Bounds on the spin states of two spin-1/2 ions joined by two ligands at 95°

The cluster has six orbitals and 10 electrons, with model parameters in eV:
- ions A and B: orbital d₁ at ε = −1; U = 3
- ligands L and M: orbitals x and y at ε = −6; U = 3, J = 0.6
Each atom has Σ εᵢnᵢ + U Σ nᵢ↑nᵢ↓, plus Kanamori's (U − 5J/2)nᵢnⱼ − 2J Sᵢ·Sⱼ + J(c†ᵢ↑c†ᵢ↓cⱼ↓cⱼ↑ + h.c.) for each pair of its orbitals. The hopping −t Σσ (c†ᵢσ cⱼσ + h.c.) has t = 0.74 for A(d₁)–L(x) and A(d₁)–M(x); t = −0.74 for B(d₁)–L(x) and B(d₁)–M(x); t = 0.68 for A(d₁)–L(y), B(d₁)–L(y), A(d₁)–M(y) and B(d₁)–M(y); t = 0.1 for A(d₁)–B(d₁).

E(S) is this finite model's lowest energy with total spin S, measured from −26 eV, the rounded minimum without hopping. Which spin is lowest, and how much of the Hilbert space does a proof need?

Bounds are rounded outwards (lower ones down, upper ones up, after a tiny safety margin that can shift even round values). Differences and percentages come from the printed numbers.

Write n(s) for an atom with n electrons and spin s. The atomic multiplets used below are
- A and B: 0(0) at 0; 1(1/2) at −1; 2(0) at 1
- L and M: 2(1) at −10.8; 2(0) at −9.6 and −8.4; 3(1/2) at −12; 4(0) at −12

Sort the states of spin S into classes by the multiplet on each atom, merging classes that differ by a symmetry of the bond pattern. If a state's parts have lengths xₖ, then ⟨H⟩ ≥ Σ fₖxₖ² − 2Σ τₖₗxₖxₗ, where fₖ is class k's atomic energy and τₖₗ, for l < k, is the norm of the hopping between two classes. So this comparison matrix's lowest eigenvalue bounds E(S) from below. The matrix has six classes for S = 0 and four classes for S = 1. Hopping within a class lowers f by the amount shown.

class | A L M B | f | τ to earlier rows, S = 0 | τ to earlier rows, S = 1 | x² at the bound, S = 0 | true weight
1 | 1(1/2) 4(0) 4(0) 1(1/2) | 0 | – | – | 0.465 | 0.621
2 | 2(0) 4(0) 3(1/2) 1(1/2) | 2 | 2.01 to 1, 0.100 within | 2.01 to 1, 0.100 within | 0.407 | 0.334
3 | 2(0) 4(0) 4(0) 0(0) | 3 | 0.200 to 1, 2.01 to 2 | no such state | 0.082 | 0.010
4 | 2(0) 3(1/2) 3(1/2) 2(0) | 4 | 1.48 to 2 | 1.48 to 2 | 0.025 | 0.023
5 | 2(0) 4(0) 2(1) 2(0) | 5.2 | no such state | 1.42 to 2 | – | –
6 | 2(0) 4(0) 2(0) 2(0) | 6.4 | 1.42 to 2 | no such state | 0.012 | 0.011
7 | 2(0) 4(0) 2(0) 2(0) | 7.6 | 1.42 to 2 | no such state | 0.009 | 0.0005

With their entries unrounded, the matrices' lowest eigenvalues are at least −1.967 and −1.498. Next, keep all states below a cut in f. Alone they give an upper bound. Keeping their coupling to the rest, whose own block is replaced by floors from its comparison matrix, gives a lower bound. For S = 0 the cuts keep 1, 9 and 15 of 21 states. The last row is a verified diagonalization, and the others took 0.06 s in all.

method | E(0) | E(1)
classes by charge alone | ≥ −1.890 | ≥ −1.498
classes by multiplet | ≥ −1.967 | ≥ −1.498
cut at 1 eV | [−1.967, 0.001] | [−1.498, 0.001]
cut at 3 eV | [−1.478, −1.248] | [−1.452, −1.243]
cut at 6 eV | [−1.478, −1.391] | [−1.452, −1.451]
all states | [−1.4773, −1.4772] | [−1.4515, −1.4514]

For S = 0 the multiplet bound misses the last row's upper end by 0.4898 eV, or 33% of |E(0)|, which measures the gain from hopping. Making the true state's couplings between classes all negative changes nothing, so the slack comes from its parts not attaining the norms and floors. Finer classes needn't help: for S = 0, splitting the charge classes by multiplet lowers the bound. The ground state is a singlet, and the triplet is 25.7 to 25.9 meV higher. Given its upper bound, the rows down to the cut at 3 eV already exclude the other spin shown.

With every hopping scaled, the bound by multiplet and a numerical eigenvector give these brackets.

factor | E(0) | E(1) | width/|E(0)|
0.25 | [−0.134, −0.123] | [−0.1237, −0.1219] | 8.9%
0.5 | [−0.549, −0.454] | [−0.460, −0.448] | 21%
1.5 | [−3.696, −2.730] | [−2.754, −2.664] | 35%
2 | [−5.526, −4.090] | [−4.097, −3.964] | 35%